Barta's bound for the XXZ model on an 11-site fragment of the body-centred cubic lattice

For 11 spins 1/2, H = Σ (SᵢˣSⱼˣ + SᵢʸSⱼʸ + 2 SᵢᶻSⱼᶻ) over 19 bonds: 1–3, 1–4, 1–5, 2–4, 2–5, 3–6, 3–8, 4–6, 4–7, 4–8, 4–9, 5–8, 5–9, 6–10, 7–10, 8–10, 8–11, 9–10, 9–11. Bound the lowest energy E with total Sᶻ = 1/2, and the step from E to the lowest energy with Sᶻ = 3/2.

Bounds are rounded outwards (lower ones down, upper ones up) unless marked “about”, and the stars' minima are rounded down. Errors and the step's range come from the printed bounds.

Rotating the sublattice {3,4,5,10,11} by π about z (Marshall) makes every exchange element −1/2, so E ≥ min Hψ/ψ for any ψ > 0 on the 462 configurations with 5 spins down. If a counts antiparallel bonds, ψ = 1 has Hψ/ψ = 9.5 − 1.5a. As a is at most 19 and averages 19×2×5×6/(11×10) = 114/11, −19 ≤ E ≤ −6.045.

Take ψ = tᵃ with t = 1.34. Exchanging an antiparallel bond's spins adds −½t^(the change in a) to the diagonal energy. The worst configuration at each a:
a | configurations | down spins of the worst | Hψ/ψ
19 | 1 | {3,4,5,10,11} | −9.5 − ½(5t⁻⁴ + 3t⁻⁵ + 5t⁻⁶ + 4t⁻⁷ + t⁻⁸ + t⁻⁹) ≥ −11.397
17 | 2 | {1,2,6,8,9} | −7.5 − ½(t⁻³ + 6t⁻⁴ + 5t⁻⁵ + 3t⁻⁶ + 2t⁻⁷) ≥ −9.605
16 | 2 | {1,2,7,8,9} | −6.5 − ½(2t⁻² + 6t⁻⁴ + 4t⁻⁵ + 2t⁻⁶ + 2t⁻⁷) ≥ −8.752
15 | 8 | {3,4,5,9,10} | −5.5 − ½(t⁴ + 2t⁻² + 4t⁻³ + 5t⁻⁴ + 3t⁻⁵) ≥ −9.623
14 | 11 | {3,4,5,8,10} | −4.5 − ½(t⁵ + 6t⁻² + 2t⁻³ + 3t⁻⁴ + 2t⁻⁵) ≥ −9.444
13 | 23 | {1,4,6,8,9} | −3.5 − ½(2t⁴ + 2t⁻¹ + 5t⁻² + 3t⁻³ + t⁻⁴) ≥ −9.642
12 | 63 | {1,3,5,10,11} | −2.5 − ½(t⁷ + 2 + 4t⁻² + 3t⁻³ + t⁻⁴ + t⁻⁵) ≥ −9.387
11 | 78 | {3,5,9,10,11} | −1.5 − ½(t⁸ + 2 + 3t⁻¹ + 2t⁻² + 2t⁻³ + t⁻⁴) ≥ −9.945
10 | 123 | {3,5,8,10,11} | −0.5 − ½(t⁹ + 5 + 2t⁻¹ + 2t⁻²) ≥ −11.269
9 | 95 | {1,2,4,7,9} | 0.5 − ½(t⁷ + t⁵ + 2t² + 3 + t⁻¹ + t⁻²) ≥ −9.487
8 | 39 | {1,2,4,6,7} | 1.5 − ½(t⁷ + t⁶ + 2t² + 2t + 2) ≥ −9.410
7 | 17 | {5,8,9,10,11} | 2.5 − ½(t⁶ + t⁵ + t⁴ + 2t³ + 2t²) ≥ −8.369
So E ≥ −11.397. Raising t worsens the row a = 10, and lowering it a = 19. Numerically, those values of a hold 0.83% and 83% of the true state's weight.

For comparison, a star of d bonds with Sᶻ = m has its lowest level at −Δ/4 − ½√((d+1)²/4 + (Δ² − 1)m²) if |m| ≤ (d − 1)/2, where Δ = 2 is the zz coupling. Its polarized states, at Δd/4, lie higher. H is the sum of the stars of 2, 3, 4 and 6 bonds around {3,4,5,10,11}, with the minima −0.5 − ½√(1.5² + 3×0.5²), −0.5 − ½√(2² + 3×1²), −0.5 − ½√(2.5² + 3×1.5²) and −0.5 − ½√(3.5² + 3×2.5²), so E ≥ −1.367 − 1.823 − 2×2.303 − 3.284 = −11.08.

The eigenvector certifies −10.39748 ≤ E ≤ −10.39747. Barta's and Rayleigh's bounds, each optimized, with parameters counted after symmetry and errors relative to that upper end:
  tᵃ (1 parameter): −11.379 (9.4%) and −9.624 (7.4%)
  a factor per bond and site (19 parameters, 0.1 s): −10.508 (1.1%) and −10.340 (0.55%)
  + pairs at distance 2 (32 parameters, 0.2 s): −10.454 (0.54%) and −10.371 (0.25%)
  + all pairs (33 parameters, 0.1 s): −10.454 (0.54%) and −10.371 (0.25%)
Rayleigh's best t is about 1.825, and at its unrounded value Barta's bound is about −116.4.

With 4 spins down, such functions give [−8.53, −8.415]. So by them alone the step lies between −8.53 + 10.371 = 1.841 and −8.415 + 10.454 = 2.039. That sector's eigenvector certifies [−8.44775, −8.44774], and the two eigenvectors narrow the difference to [1.94972, 1.94974].